Moment hierarchy for the spin-1/2 Heisenberg model on a bond-depleted body-centred cubic lattice, J = (1, 1, 1, 1)

Spins 1/2 sit on an infinite body-centred cubic lattice with 3/16 of its bonds removed. Its 3D cell has four sites (A1 to A3, B), and B(0,0,1) is B shifted by (0,0,1) cells. Each cell's 13 bonds form four symmetry classes:
class 1, J₁ = 1: A1–B(0,0,1), A2–B, A3–B (making three-arm stars)
class 2, J₂ = 1: A1–A2, A1–A2(−1,1,0), A1–A3, A1–A3(0,−1,1), A2–A3(0,−1,0), A2–A3(1,−1,1) (making a connected net)
class 3, J₃ = 1: A1–A1(1,0,0), A2–A2(1,0,0), A3–A3(1,0,0) (making chains)
class 4, J₄ = 1: B–B(1,0,0) (making chains)
H = Σ J Sᵢ·Sⱼ counts each bond once, with ħ = 1. Bound the ground-state energy per site, e.

Bounds and proved ranges are rounded outwards (lower ends down, upper ends up), and a tiny safety margin can shift even round values. Gaps and percentages come from the printed numbers.

Let c₁, c₂, c₃, c₄ be the means of ⟨S·S⟩ over each class. Then e = 0.75 c₁ + 1.5 c₂ + 0.75 c₃ + 0.25 c₄. Squares give a first bound. Their four-spin terms cancel by S×S = iS, and an unbonded pair is given its extreme S·S.
Let S be A1's spin, and L₁ the spin of B(0,0,1), L₂ the sum over A2, A2(−1,1,0), A3, A3(0,−1,1) and L₃ the sum over A1(1,0,0), A1(−1,0,0). For U = −4.1 S − 0.5 L₁ − 0.4 L₂ − 0.4 L₃ + iS×(L₁ + 0.9 L₂ + 0.9 L₃) and V = 2.1 + S·(L₁ + 0.9 L₂ + 0.9 L₃),
  0 ≤ U†·U + V² = 17.0175 + 14.5 S·L₁ + 12.91 S·L₂ + 12.91 S·L₃ + L₁² + 1.75 L₁·L₂ + 1.75 L₁·L₃ + 0.7675 L₂² + 1.535 L₂·L₃ + 0.7675 L₃².
On average S·L₁ = c₁, S·L₂ = 4c₂, S·L₃ = 2c₃, L₁² = 0.75, L₁·L₂ ≤ 1, L₁·L₃ ≤ 0.5, L₂² ≤ 6, L₂·L₃ ≤ 2 and L₃² ≤ 2, so 14.5 c₁ + 51.64 c₂ + 25.82 c₃ ≥ −29.6025.
Let S be B's spin, and L₁ the sum over A1(0,0,−1), A2, A3 and L₄ the sum over B(1,0,0), B(−1,0,0). For U = −3.3 S − 0.4 L₁ − 0.5 L₄ + iS×(0.9 L₁ + L₄) and V = 1.6 + S·(0.9 L₁ + L₄),
  0 ≤ U†·U + V² = 10.7275 + 9.93 S·L₁ + 11.1 S·L₄ + 0.7675 L₁² + 1.75 L₁·L₄ + L₄².
On average S·L₁ = 3c₁, S·L₄ = 2c₄, L₁² ≤ 3.75, L₁·L₄ ≤ 1.5 and L₄² ≤ 2, so 29.79 c₁ + 22.2 c₄ ≥ −18.230625.
Multiplying by 0.02905 and 0.01104 and adding gives e ≥ −1.06122 + R, with the remainder R = −0.00011 c₁ − 0.00015 c₂ − 0.00008 c₃ + 0.00492 c₄ (rounded away from zero). Since c₁ ≤ 1/4, c₂ ≤ 1/4, c₃ ≤ 1/4 and c₄ ≥ −3/4, R ≥ −0.00378. So e ≥ −1.0650.

Any state bounds e from above. These repeat a unit along the given cell vectors, perhaps with commuting or disjoint gates on top, so that interval arithmetic can evaluate them on the infinite lattice.
optimized unit | repeated by | e ≤
eight unentangled spins | (1,0,1) (1,−1,0) (0,1,−1) | −0.8125 + 10⁻⁶
eight spins with 26 commuting gates exp(−iθSᶻSᶻ), one a bond, in local axes | (1,0,1) (1,−1,0) (0,1,−1) | −0.9458
one 16-site cluster | (2,0,0) (1,0,1) (1,−2,1) | −0.8922
one 16-site cluster joined by four 4-site gates | (2,0,0) (1,0,1) (1,−2,1) | −0.9375

The matrix ⟨P†Q⟩ over any list of operators is positive semidefinite in every state. A ground state averaged over symmetries keeps its energy, so entries can be equated under translations and 6 point operations, and many vanish or coincide by spin symmetries and time reversal. Optimizing over the remaining entries, or moments, is a semidefinite program, whose dual certificate is verified in interval arithmetic. Lists are centred on A1 and B, with 1 included, and reach is the sum of an operator's sites' distances from the centre, in bonds. For example, with A1, B(0,0,1), A2 as sites 0 to 2, the matrix's real part, summed over components, includes
P \ Q | S₀ | S₁ | S₂ | iS₀×S₁ | iS₀×S₂
S₀ | 3/4 | c₁ | c₂ | −c₁ | −c₂
S₁ | c₁ | 3/4 | ⟨S₁·S₂⟩ | c₁ | 0
S₂ | c₂ | ⟨S₁·S₂⟩ | 3/4 | 0 | c₂
iS₀×S₁ | −c₁ | c₁ | 0 | 3/8 − (1/2)c₁ | (1/2)⟨S₁·S₂⟩
iS₀×S₂ | −c₂ | 0 | c₂ | (1/2)⟨S₁·S₂⟩ | 3/8 − (1/2)c₂

rung | operators added (how many at each centre) | moments | e ≥ | relative gap to −0.9458 | uncertified c₁, c₂, c₃, c₄ | seconds
1 | Sᵢ to reach 1 (8+6) | 15 | −2.4376 | 158% | −0.750, −0.750, −0.750, −0.750 | <0.1
2 | Sᵢ to reach 2 (31+23) | 74 | −2.4376 | 158% | −0.750, −0.750, −0.750, −0.750 | <0.1
3 | Sᵢ·Sⱼ on bonds to reach 1 (7+5) | 74 | −1.5376 | 63% | −0.481, −0.468, −0.468, −0.493 | <0.1
4 | Sᵢ×Sⱼ on bonds to reach 1 (7+5) | 74 | −1.0632 | 12% | −0.335, −0.322, −0.321, −0.355 | <0.1
5 | rank-2 SᵢSⱼ on bonds to reach 1 (7+5) | 74 | −1.0632 | 12% | −0.335, −0.322, −0.321, −0.355 | <0.1
6 | products of spins two steps apart to reach 2 (132+81) | 849 | −1.0157 | 7.4% | −0.323, −0.304, −0.306, −0.349 | 0.5
7 | three-spin products to reach 2 (84+40) | 849 | −1.0157 | 7.4% | −0.323, −0.304, −0.306, −0.349 | 0.9
8 | Sᵢ to reach 3 (83+67); Sᵢ·Sⱼ on bonds to reach 3 (47+31); Sᵢ×Sⱼ on bonds to reach 3 (47+31); rank-2 SᵢSⱼ on bonds to reach 3 (47+31) | 4084 | −0.9911 | 4.8% | −0.314, −0.298, −0.300, −0.339 | 28
Rank 2 is the symmetric traceless part of the tensor product, and pairs two steps apart get all three products. Three-spin products live on connected triples, as Sᵢ(Sⱼ·Sₖ) and Sᵢ·(Sⱼ×Sₖ). The levels of a seven-arm star require c₁ + 4c₂ + 2c₃ ≥ −2.25, but rungs 1, 2, 3, 4 and 5 have −5.250, −5.250, −3.289, −2.265 and −2.265. Rung 6 has −2.151.

Starting from rung 7's −1.0157, each group of operators is either dropped or extended by one shell, and the extensions' gains were used to choose rung 8:
operators | e ≥ if dropped | next reach (how many) | moments | e ≥ if extended
Sᵢ | −1.0157 | 3 (83+67) | 2932 | −0.9968
Sᵢ·Sⱼ on bonds | −1.0157 | 3 (47+31) | 1652 | −1.0157
Sᵢ×Sⱼ on bonds | −1.0157 | 3 (47+31) | 2384 | −0.9984
rank-2 SᵢSⱼ on bonds | −1.0157 | 3 (47+31) | 3073 | −1.0157
products of spins two steps apart | −1.0565 | not run | – | –
three-spin products | −1.0157 | 3 (244+144) | 3073 | −0.9988
Dropping products of spins two steps apart costs most, 0.0408 or 58% of that rung's gap. Of the extensions that were run, that of Sᵢ gains most, 0.0189 or 27% of that rung's gap. Adding Sᵢ·Sⱼ on bonds gained 0.9 at first, but none of that is lost by dropping them now.

Rung 8 raises the −1.0650 worked out above to −0.9911, with a separate certificate that isn't printed. So −0.9911 ≤ e ≤ −0.9458, which is 0.1333 to 0.1786 below the unentangled state's −0.8125. Quantum Monte Carlo on 1440 sites at temperature 1/40 gives an uncertified −0.9631 ± 0.0002, 62% of the way from the lower bound to the upper. Minimizing and maximizing a mean under rung 7 and e ≤ −0.9458 bounds it too.
symmetry-averaged mean | rung 8, uncertified | best trial state | proved range
c₁ | −0.314 | −0.298 | −0.414 to −0.147
c₂ | −0.298 | −0.286 | −0.348 to −0.207
c₃ | −0.300 | −0.286 | not run
c₄ | −0.339 | −0.317 | −0.470 to −0.068
S·S on A1–B (2 steps) | 0.216 | not run | ≥ 0.027
S·S on A1–A2(−1,0,0) (2 steps) | 0.224 | not run | ≥ 0.117
S·S on A1–B(−1,0,0) (3 steps) | −0.215 | not run | −0.421 to 0.116
S·S on A1–A1(0,1,0) (3 steps) | −0.215 | not run | not run
S·S on A1–B(−2,0,0) (4 steps) | 0.218 | not run | not run

At other values of J₄, rung 7 and a state with commuting gates, its repeating unit and angles chosen afresh for each row, give these bounds, beside the rung's uncertified means:
J₄ | e ≥ | e ≤ | relative gap | c₁ | c₂ | c₃ | c₄ | S·S on A1–B
0.25 | −0.9562 | −0.8921 | 7.2% | −0.36 | −0.30 | −0.30 | −0.27 | 0.23
0.5 | −0.9745 | −0.9085 | 7.3% | −0.35 | −0.30 | −0.30 | −0.31 | 0.23
0.75 | −0.9945 | −0.9265 | 7.3% | −0.33 | −0.30 | −0.30 | −0.33 | 0.23
1.25 | −1.0380 | −0.9661 | 7.4% | −0.31 | −0.31 | −0.31 | −0.36 | 0.22
1.5 | −1.0612 | −0.9871 | 7.5% | −0.30 | −0.31 | −0.31 | −0.38 | 0.21
2 | −1.1096 | −1.0310 | 7.6% | −0.29 | −0.31 | −0.31 | −0.40 | 0.21